BN¹¹⁺ at a bond length of 0.4: finding a lower bound with a short, complete proof

An electron moves around two fixed nuclei on the z axis: A, of charge 7, at z = −0.2, and B, of charge 5, at z = 0.2. Its distances are a from A and b from B. E is the ground-state energy. In atomic units, without the constant Coulomb energy between A and B,
  H = −∇²/2 + V, with V = −7/a − 5/b.
A large variational calculation gives a computed E, which guides the searches but is not used in the proofs. The task is to prove a lower bound without a basis set, and to find an upper bound.

Use the prolate spheroidal coordinates λ = 5(a + b)/2 and μ = 5(a − b)/2, and let p = λ² − μ², so that λ ≥ 1, −1 ≤ μ ≤ 1 and V = 10μ/p − 60λ/p. The lowest state is unique and has no nodes, so it is a function of λ and μ. With Δ = ∇²,
  |∇λ|² = 25(λ² − 1)/p, |∇μ|² = 25(1 − μ²)/p, ∇λ·∇μ = 0, Δλ = 50λ/p, Δμ = −50μ/p.

The local energy of φ = exp(−S) is
  W = Hφ/φ = V + ΔS/2 − |∇S|²/2.
For any state ψ of this form, integration by parts gives ⟨ψ|H − W|ψ⟩ = ∫|∇ψ − ψ∇φ/φ|²/2 ≥ 0, so E ≥ inf W (Barta's inequality). Here S must be finite inside the region. It may have cusps, but no kink across a surface, which would add a delta function to W. To be checked by hand, the proof must be short, so allow at most 25 terms in the numerator of W minus a constant, as one fraction in λ and μ. Limits are for ε → 0⁺. Proved bounds are rounded outwards, the window comes from the printed bounds, and its percentage is rounded up.

A beam search adds simple terms to S one at a time, within that limit, with constants sized from the variational calculation. At each step it keeps up to three forms of S, judged by their gap to the computed E and the length of the numerator, and in all it tries about 70. The steps below retrace the winning form, and show in hindsight that all but the last fall short of the final bound. Each new term is compared with others that are picked afterwards, from those that do clearly worse, or from the best few of those that are too long for the search.

Start with S = αλ + βμ, for which
  W = −25α²(λ² − 1)/(2p) − 25β²(1 − μ²)/(2p) + 5(5α − 12)λ/p + 5(2 − 5β)μ/p.
A search over simple configurations finds a few that bound inf W from above.
  At λ = 1, μ = 1 − ε (at B), εW tends to C₁ = 25α/2 − 25β/2 − 25, which must not be negative.
  At λ = 1.5, μ = −1 (on the axis, 0.10 from A), W is W₁ = −25α²/2 + 30α + 20β − 80.
So inf W ≤ W₁ + 8C₁/5 = −25α²/2 + 50α − 120 = −70 − 25(α − 2)²/2. Whatever the coefficients, that is at most −70.

Some candidates for a term γf, with all the coefficients optimized (computed):
  f | terms in the numerator | best γ | inf W
  λμ² | 11 | −0.56 | −48
  μ² | 7 | −0.44 | −41
  ln(1 + λ − μ) | 15 | no gain (meaning under about 1% of what is left to gain)
Another candidate within the limit, 1/(4 − μ), does better at this step. But the winning form has f = μ², for which Δf = 50(1 − 3μ²)/p, so that S = αλ + βμ + γμ² and
  W = 25γ(1 − μ²)/p − 25α²(λ² − 1)/(2p) + 5(5α − 12)λ/p + 5(2 − 5β)μ/p − 50γμ²/p − 25(1 − μ²)(β + 2γμ)²/(2p).
A search over simple configurations finds a few that bound inf W from above.
  At λ = 1.25, μ = −2/3 (0.12 from A), W is W₁ = −2025α²/322 − 1000β²/161 + 8000βγ/483 − 16000γ²/1449 + 4500α/161 + 2400β/161 − 1200γ/161 − 1680/23.
  At λ = 2, μ = 1 (on the axis, 0.20 from B), W is W₂ = −25α²/2 + 50α/3 − 25β/3 − 50γ/3 − 110/3.
So inf W ≤ 161W₁/233 + 72W₂/233 = −3825α²/466 − 1000β²/233 + 8000βγ/699 − 16000γ²/2097 + 5700α/233 + 1800β/233 − 2400γ/233 − 14400/233, which is concave. Whatever the coefficients, that is at most −40.

Some candidates for a term δf, with all the coefficients optimized (computed):
  f | terms in the numerator | best δ | inf W
  μ²/(1 + λ) | 22 | 0.14 | −40.73
  λμ² | 13 | no gain
  ln(5 + λ² − μ²) | 28 | 0.32 | −40.57
  ln(1 + λ) | 12 | −0.35 | −40.27
  λμ | 11 | no gain
  ln(2 + μ) | 13 | −1.2 | −39.38
The winning form has f = ln(2 + μ), for which Δf = (25(μ² − 1)/(2 + μ)² − 50μ/(2 + μ))/p, so that S = αλ + βμ + γμ² + δ ln(2 + μ) and
  W = 25γ(1 − μ²)/p − 25α²(λ² − 1)/(2p) + 5(5α − 12)λ/p + 5(2 − 5β)μ/p − 50γμ²/p − 25δμ/(p(2 + μ)) − 25δ(1 − μ²)/(2p(2 + μ)²) − 25(1 − μ²)(β + 2γμ + δ/(2 + μ))²/(2p).
A search over simple configurations finds a few that bound inf W from above.
  At λ = 1 + ε, μ = 1 (at B), εW tends to C₁ = 25α/2 − 25β/2 − 25γ − 25δ/6 − 25, which must not be negative.
  At λ = 1, μ = ε − 1 (at A), εW tends to C₂ = 25α/2 + 25β/2 − 25γ + 25δ/2 − 35, which must not be negative.
  At λ = 1.5, μ = −0.5 (0.20 from A), W is W₁ = −125α²/16 − 75β²/16 + 75βγ/8 − 25βδ/4 − 75γ²/16 + 25γδ/4 − 25δ²/12 + 75α/4 + 25β/4 + 25γ/8 + 25δ/12 − 95/2.
So inf W ≤ W₁ + C₁/8 + 3C₂/8 = −125α²/16 − 75β²/16 + 75βγ/8 − 25βδ/4 − 75γ²/16 + 25γδ/4 − 25δ²/12 + 25α + 75β/8 − 75γ/8 + 25δ/4 − 255/4 = −625/16 − 5(5α − 8)²/16 − 25(3β − 3γ + 2δ − 3)²/48. Whatever the coefficients, that is at most −39.06.

Some candidates for a term ηf, with all the coefficients optimized (computed):
  f | terms in the numerator | best η | inf W
  μ²/(1 + λ) | 34 | 0.063 | −39.36
  ln(1 + λ) | 20 | −0.38 | −38.84
  λμ² | 21 | no gain
  1/(1.5 + μ) | 25 | −0.12 | −38.97
  ln(1.3 + μ) | 19 | 0.18 | −38.99
  1/(2 − μ) | 25 | −0.49 | −39.24
  λμ | 17 | no gain
The winning form has f = ln(1 + λ), for which Δf = 25/(λ² − μ²), so that S = αλ + βμ + γμ² + δ ln(2 + μ) + η ln(1 + λ).
The optimum has α ≈ 1.76, β ≈ 1.17, γ ≈ −0.607, δ ≈ −1.16 and η ≈ −0.376. To leave room to round the coefficients, aim for E ≥ −38.9.

Round the coefficients to fractions one at a time, optimizing the rest again. Repeat with larger denominators, and keep the shortest proof found. With S = 1.76λ + 1.18μ − 0.61μ² − 1.17 ln(2 + μ) − 0.37 ln(1 + λ),
  p(V + 38.9) = 38.9λ² − 60λ + 10μ − 38.9μ²
  pΔS/2 = 44λ − 9.25λ/(1 + λ) + 4.625(λ² − 1)/(1 + λ)² − 15.25(1 − μ²) − 29.5μ + 30.5μ² + 29.25μ/(2 + μ) + 14.625(1 − μ²)/(2 + μ)²
  p|∇S|²/2 = 12.5(1.76 − 0.37/(1 + λ))²(λ² − 1) + 12.5(1 − μ²)(1.18 − 1.22μ − 1.17/(2 + μ))²
The variables separate, as p(W + 38.9) = F + G with
  F = −16λ + 38.9λ² − 9.25λ/(1 + λ) + 4.625(λ² − 1)/(1 + λ)² − 12.5(1.76 − 0.37/(1 + λ))²(λ² − 1)
  G = −15.25(1 − μ²) − 19.5μ − 8.4μ² + 29.25μ/(2 + μ) + 14.625(1 − μ²)/(2 + μ)² − 12.5(1 − μ²)(1.18 − 1.22μ − 1.17/(2 + μ))²
Numerically, F is lowest near λ = 1.20, at 18.255, and G near μ = −0.51, at −18.226. As p > 0, it is enough to prove F ≥ 18.24 and G ≥ −18.24.
Clearing the denominators of F,
  N = 800(1 + λ)(F − 18.24) = 1029 − 1485λ + 368λ² + 144λ³
Put λ = 1 + w, with w ≥ 0. Then
  N = 56 − 317w + 800w² + 144w³
Rounding each coefficient down gives N ≥ 4Q, where
  Q = 14 − 80w + 200w² + 35w³
    Its terms come closest to cancelling near w = 0.25, so try simple squares, including some that are small there, and choose among them by linear programming:
    = 10(1 − 4w)² + 4 + 40w² + 35w³
Clearing the denominators of G,
  M = 800(2 + μ)²(18.24 + G) = 7107 + 23956μ + 933μ² − 54412μ³ − 22564μ⁴ + 30744μ⁵ + 14884μ⁶
Put μ = 1 − 2v, with 0 ≤ v ≤ 1. Then
  M = 648 − 30708v + 932052v² − 3683616v³ + 5670656v⁴ − 3841536v⁵ + 952576v⁶
    = 10000v²(1 − v)²(3 − 4v)²(4 + v) + 66(1 − v)²(3 − 79v + 100v²)² + 2895v²(1 − v)(4 − 7v²)² + 159v(1 − v²)(4 − 7v²)²/2 + (1 − v)⁵(104 + 1499v + 28581v²)/2 + 2 + 5v/2 + v² + 3v³/2 + 6v⁵ + 18v⁶ + 41v⁷
In the final forms, every term is a product of squares and of factors that are nonnegative in the allowed ranges, so W ≥ −38.9 everywhere, and E ≥ −38.9.

For an upper bound, try ψ = P exp(−S), with S = αλ and P a polynomial. With the parameters optimized (computed), a constant polynomial gives −35.359. Add up to three more terms, one at a time, for as long as each closes at least 5% of the gap to the computed E and leaves the working short.
For the first of them, 10 candidates are tried. The best, and a few of those that do clearly worse, would give:
  μ: −36.627
  λ²μ²: −36.066
  λμ²: −36.374
  μ³: −35.967
  λ²: −35.364
Keep μ.
The other nine are tried for the next term, and are listed in the same way:
  λ²: −36.629
  μ³: −36.672
  μ²: −38.082
  λ: −36.627
  λ²μ²: −37.548
Keep μ².
The other eight are tried for the next term, and are listed in the same way:
  μ³: −38.171
  λ²: −38.084
  λ³: −38.085
Keep μ³.

Take S = 8λ/5 and P = 14 − 9μ + 11μ² − 4μ³. By the variational principle E ≤ ⟨WP² + |∇P|²/2⟩/⟨P²⟩, where ⟨X⟩ is the mean of X with weight exp(−2S). Here
  W = V + ΔS/2 − |∇S|²/2 = 2(16 − 10λ + 5μ − 16λ²)/p
  P² = 196 − 252μ + 389μ² − 310μ³ + 193μ⁴ − 88μ⁵ + 16μ⁶
  |∇P|²/2 = 25(81 − 396μ + 619μ² − 132μ³ − 556μ⁴ + 528μ⁵ − 144μ⁶)/(2p)
The volume element is proportional to λ² − μ², with μ from −1 to 1 and λ from 1 to ∞. Every integrand is then a polynomial times exp(−kλ), and the integrals Aₙ of λⁿ exp(−kλ) obey Aₙ = A₀ + nAₙ₋₁/k.
With the exact means, ⟨P²⟩ ≈ 332.726 and ⟨WP² + |∇P|²/2⟩ ≈ −12700.4, which proves E ≤ −38.170.

Together, −38.9 ≤ E ≤ −38.170, a window of 0.73. The continuum starts at 0, so the state is bound, and the window is at most 2.0% of its binding energy.